The saturation field of the spin-1 Heisenberg two-leg ladder

Each cell n ∈ ℤ has spins aₙ and bₙ of length 1 (ħ = 1), and

H = H₀ − h Sᶻ_total, with H₀ = Σₙ [aₙ·aₙ₊₁ + bₙ·bₙ₊₁ + 2 aₙ·bₙ].

Bracket h_sat, the least h at which the polarized state is a ground state.

Upper bounds are rounded up, after adding a tiny safety margin.

The polarized state has ⟨H₀⟩ = 2 × 1 + 2 × 1 = 4 per cell. A magnon (one spin lowered by a step) of momentum k costs an eigenvalue of h + T, where the Hermitian matrix T has

T_aa = −4 + 2 cos k, T_bb = −4 + 2 cos k, T_ab = 2.

With u = cos k, det(h + T) = (h + 2u − 6)(h + 2u − 2). This is h(h − 4) at k = 0 and (h − 8)(h − 4) at k = π. Over all k, the largest root in h occurs at k = π. Below it a magnon lowers the energy, so h_sat ≥ h₁ = 8, where det(h + T) = 4(u + 1)(u + 3).

For each spin let ν = s − Sᶻ and β = S⁺/√(2s). Then, summing the quadratic form over sites, H = const + β†(h + T)β + V, with

V = Σₙ [ν(aₙ)ν(aₙ₊₁) + ν(bₙ)ν(bₙ₊₁) + 2 ν(aₙ)ν(bₙ) + (h − 4) ν(aₙ)(ν(aₙ) − 1)/2 + (h − 4) ν(bₙ)(ν(bₙ) − 1)/2].

At h = 8, with |A|² = A†A, β†(h + T)β = Σₙ [(1/2) |a⁺ₙ + a⁺ₙ₊₁|² + (1/2) |b⁺ₙ + b⁺ₙ₊₁|² + |a⁺ₙ + b⁺ₙ|²]. Every part is nonnegative at h₁, so h_sat = h₁ exactly.

For comparison, H is the sum of the translates of

K = a₁·a₂ + b₁·b₂ + a₁·b₁ + a₂·b₂ − h[(1/2) (aᶻ₁ + aᶻ₂ + bᶻ₁ + bᶻ₂)],

whose polarized state lies below all its states with 1, 2, 3 and 4 magnons beyond h ≈ 8.00000, 7.000, 6.000 and 5.000 respectively (no larger number needs more than the highest of these), so h_sat ≤ 8.00001.

With coupling g on aₙ·bₙ, the cluster a₁…b₃ confirms each h₁ as h_sat to 0.00001:

g | h₁ | reached at
−2 | 4 | k = π
0.5 | 5 | k = π
1 | 6 | k = π
3 | 10 | k = π
4 | 12 | k = π
6 | 16 | k = π